Ground-state bootstrap of three planar rotors with ferromagnetic coupling

The angles φⱼ have period 2π, and nⱼ = −i ∂/∂φⱼ has no cut-off. H = n₁² + 0.5n₂² + 2n₃² + V, with
  V = −cos(φ₁ − φ₃) − cos(φ₁ − φ₂) − cos 3φ₁ − cos 3φ₂ − 4 cos 3φ₃.
Bound the ground energy E₀ on both sides.

Bounds are rounded outwards (lower ones down, upper ones up). Gaps and growth factors come from the printed numbers.

The ground state is invariant under (φ₁, φ₂, φ₃) → (−φ₁, −φ₂, −φ₃). For an angle θ, write i[H, θ] = 2κm with [θ, m] = i, and V′ = i[m, V]. The stationarity of m sin tθ is the recursion 2κt⟨m cos tθ m⟩ = ⟨V′ sin tθ⟩ − ½κt³⟨cos tθ⟩. For instance, at t = 1:
  θ = 3φ₁: κ = 9, m = (1/3)n₁, V′ = (sin(φ₁ − φ₃) + sin(φ₁ − φ₂) + 3 sin 3φ₁)/3
    ⟨m cos θ m⟩ = (3 − 27⟨cos 3φ₁⟩ + ⟨cos(2φ₁ + φ₂)⟩ + ⟨cos(2φ₁ + φ₃)⟩ − ⟨cos(4φ₁ − φ₃)⟩ − ⟨cos(4φ₁ − φ₂)⟩ − 3⟨cos 6φ₁⟩)/108
  θ = φ₁ − φ₃: κ = 3, m = (n₁ − 2n₃)/3, V′ = (3 sin(φ₁ − φ₃) + sin(φ₁ − φ₂) + 3 sin 3φ₁ − 24 sin 3φ₃)/3
    ⟨m cos θ m⟩ = (3 − 9⟨cos(φ₁ − φ₃)⟩ + ⟨cos(φ₂ − φ₃)⟩ + 3⟨cos(2φ₁ + φ₃)⟩ + 24⟨cos(φ₁ + 2φ₃)⟩ − 3⟨cos(2φ₁ − 2φ₃)⟩ − ⟨cos(2φ₁ − φ₂ − φ₃)⟩ − 3⟨cos(4φ₁ − φ₃)⟩ − 24⟨cos(φ₁ − 4φ₃)⟩)/36
  θ = φ₁ − φ₂: κ = 1.5, m = (2n₁ − n₂)/3, V′ = (2 sin(φ₁ − φ₃) + 3 sin(φ₁ − φ₂) + 6 sin 3φ₁ − 3 sin 3φ₂)/3
    ⟨m cos θ m⟩ = (6 − 9⟨cos(φ₁ − φ₂)⟩ + 4⟨cos(φ₂ − φ₃)⟩ + 12⟨cos(2φ₁ + φ₂)⟩ + 6⟨cos(φ₁ + 2φ₂)⟩ − 4⟨cos(2φ₁ − φ₂ − φ₃)⟩ − 6⟨cos(2φ₁ − 2φ₂)⟩ − 12⟨cos(4φ₁ − φ₂)⟩ − 6⟨cos(φ₁ − 4φ₂)⟩)/36

For a real periodic F, H is the local energy ε = (H exp F)/exp F plus a positive form in the operators ∂ⱼ − ∂ⱼF. Take
  F = 0.11 cos(φ₁ − φ₃) + 0.21 cos(φ₁ − φ₂) + 0.11 cos 3φ₁ + 0.19 cos 3φ₂ + 0.2 cos 3φ₃
  ∂₁F = −0.11 sin(φ₁ − φ₃) − 0.21 sin(φ₁ − φ₂) − 0.33 sin 3φ₁
  ∂₂F = 0.21 sin(φ₁ − φ₂) − 0.57 sin 3φ₂
  ∂₃F = 0.11 sin(φ₁ − φ₃) − 0.6 sin 3φ₃
  ε = −0.5469 − 0.67 cos(φ₁ − φ₃) − 0.685 cos(φ₁ − φ₂) − 0.0231 cos(φ₂ − φ₃) − 0.01 cos 3φ₁ − 0.0693 cos(2φ₁ + φ₂) − 0.0363 cos(2φ₁ + φ₃) − 0.05985 cos(φ₁ + 2φ₂) − 0.132 cos(φ₁ + 2φ₃) − 0.145 cos 3φ₂ − 0.4 cos 3φ₃ + 0.01815 cos(2φ₁ − 2φ₃) + 0.0231 cos(2φ₁ − φ₂ − φ₃) + 0.033075 cos(2φ₁ − 2φ₂) + 0.0363 cos(4φ₁ − φ₃) + 0.0693 cos(4φ₁ − φ₂) + 0.132 cos(φ₁ − 4φ₃) + 0.05985 cos(φ₁ − 4φ₂) + 0.05445 cos 6φ₁ + 0.081225 cos 6φ₂ + 0.36 cos 6φ₃
A sum of squares proves ε ≥ −2.5, so E₀ ≥ −2.5.

At level L, an operator O combines products of up to L of V's exponentials, and of up to L − 1 with one nⱼ. Every state has ⟨O†O⟩ ≥ 0, and the ground state is stationary and has ⟨O†[H, O]⟩ ≥ 0 too. The least and greatest ⟨H⟩ that they allow bound E₀, by exactly checked semidefinite duals. The gap is from the lower bound to the best trial energy, relative to the energy gained from V, −E₀ ≈ 1.09.

L | operators | lower, from ⟨O†O⟩ alone | lower | upper | gap | seconds
1 | 14 | −2.300 | −1.498 | none | 0.37 | 0.1
2 | 94 | −1.147 | −1.105 | 4.092 | 0.012 | 62

Trial states give E₀ ≤ −0.845 (a product state) and E₀ ≤ −1.092 (all |nⱼ| ≤ 9). With constraints left out at level 2:

restriction | lower | distance from the best trial energy grows by
no product of two exponentials | −1.205 | ×8.7
no new operator uses φ₁ − φ₂ | −1.166 | ×5.7
no new operator uses 3φ₂ | −1.139 | ×3.6

The constraints bound other means too. The last two columns are uncertified.

mean of | certified at level 2, with ⟨H⟩ ≤ the trial energy | an optimum of ⟨O†O⟩ ≥ 0 at level 1 | product state
cos(φ₁ − φ₂) | [0.50, 0.63] | 0.70 | 0.58
cos(φ₁ − φ₃) | [0.31, 0.47] | 0.66 | 0.29